Ten bosons on Haldane's sphere at 2l = 8 with Coulomb repulsion

N = 10 bosons share the 9 orbitals of one Landau level on a sphere, a finite shell with l = 4. That is the value 2l = N − 2 of the Moore–Read ν = 1 state. With n_m the number of pairs of angular momentum 2l − m (m even), and Haldane's pseudopotentials V_m as coefficients,
H = 0.9872 n₀ + 0.3937 n₂ + 0.308 n₄ + 0.2757 n₆ + 0.2647 n₈.
These are the rounded values for 1/r (in units of e²/εℓ) in the n = 0 Landau level, with r the chord in magnetic lengths ℓ and radius √4. There is no neutralizing background. Bound the ground-state energy E.

Bounds are rounded outwards (lower ones down, upper ones up), and the certificate's constant down. Gaps come from the printed numbers.

The 5 numbers n_m ≥ 0 sum to 45. Spread evenly over the pair states they give 26.32, the mean energy of all 43,758 states. The occupations 200060002 of the L_z orbitals give E ≤ 21.86. An unrestricted condensate (80 ms) gives E ≤ 22.96. The best vector in 1,514 occupation states (40 ms) gives E ≤ 19.85. Gaps to the best upper bound are given as shares of the 6.47 gained below that mean.

Minimizing ⟨H⟩ over mean n_m, under conditions that every state obeys, bounds E from below. The rank-k density multipole has the square G_k = 10 + 2 Σ R_k(m) n_m ≥ 0, where the 6j symbol in R_k(m) = 9(−1)^m{4 4 8−m; 4 4 k} makes it a polynomial in x = (8 − m)(9 − m)/40 − 1: R₁ = x, R₂ = (120 x² + 3 x − 40)/77.
With G₁ alone, the minimum 16.58 has n₂ = 350/11 and n₄ = 145/11, where R₁ ≈ 0.050, −0.500 and G₁ = 0. Dually, with rounded multipliers, every V_m ≥ 0.3859 + 0.1558 R₁, and Σ R_k n_m ≥ −5, so E ≥ 45·0.3859 − 5·0.1558 ≥ 16.58.
With G₁ and G₂ alone, the minimum 18.65 has n₀ = 295/81, n₂ = 860/27 and n₈ = 770/81, where R₂ ≈ 0.509, −0.514, 1.000 and G₁ = G₂ = 0. Dually, again with rounded multipliers, every V_m ≥ 0.4927 + 0.4664 R₁ + 0.2383 R₂, so E ≥ 45·0.4927 − 5·0.7047 ≥ 18.64.
With G₁, …, G₃ alone, the minimum 19.23 has n₀ ≈ 5.01, n₂ ≈ 27.37, n₄ ≈ 1.00 and n₆ ≈ 11.62, where R₃ ≈ 0.255, −0.155, 0.474, −0.217 and G₁ = G₂ = G₃ = 0.
Each row gives the bound, and the multipole that its minimum violates most, both from unrounded n_m.
conditions | E ≥ | gap | worst multipole | time
G_k, k ≤ 1 | 16.58 | 51% | G₂ = −27 | <1 ms
G_k, k ≤ 2 | 18.65 | 19% | G₃ = −17 | <1 ms
G_k, k ≤ 3 | 19.23 | 9.6% | all ≥ 0 | <1 ms
Onsager's choice, subtracting the potential's own multipole expansion, gives 18.25 (gap 25%).

A rounded certificate for the full linear program subtracts
0.208 G₁ + 0.12 G₂ + 0.044 G₃
from H, leaving the constant −3.7200 and pair energies ≥ 0.5097. So E ≥ 45·0.5097 − 3.7200 ≥ 19.21. The best trial state's excess of 0.64 over that sits, by unrounded values, in G₃ (61%), G₂ (34%) and n₈ (3%), with the other 2% in smaller terms. The unrounded certificate, which isn't printed, proves the stronger 19.23.

In all, 19.23 ≤ E ≤ 19.85, with the lower bound from the unrounded certificate.

The mean n_m at each optimum, and the structure factor from all the unrounded n_m (uncertified):
m | x | spread evenly | linear program | best trial
0 | 0.80 | 17.00 | 5.01 | 6.42
2 | 0.05 | 13.00 | 27.37 | 22.26
4 | −0.50 | 9.00 | 1.00 | 8.01
6 | −0.85 | 5.00 | 11.62 | 7.17
8 | −1.00 | 1.00 | 0 | 1.14
G_k/10 for k = 1, …, 8, linear program: 0, 0, 0, 2.68, 4.28, 1.03, 1.96, 2.23.
Best trial: 0.00, 0.18, 0.86, 2.37, 2.84, 2.01, 2.00, 2.14.

Adding ⟨H⟩ ≤ 19.85 and extremizing each quantity proves that every ground state has 5.00 ≤ ⟨n₀⟩ ≤ 6.55, 20.07 ≤ ⟨n₂⟩ ≤ 27.73, 10.78 ≤ ⟨G₅⟩ ≤ 42.99 and G₁ ≤ 2.98. As L(L + 1) = 20 G₁, its angular momentum is L ≤ 7, out of a possible 40.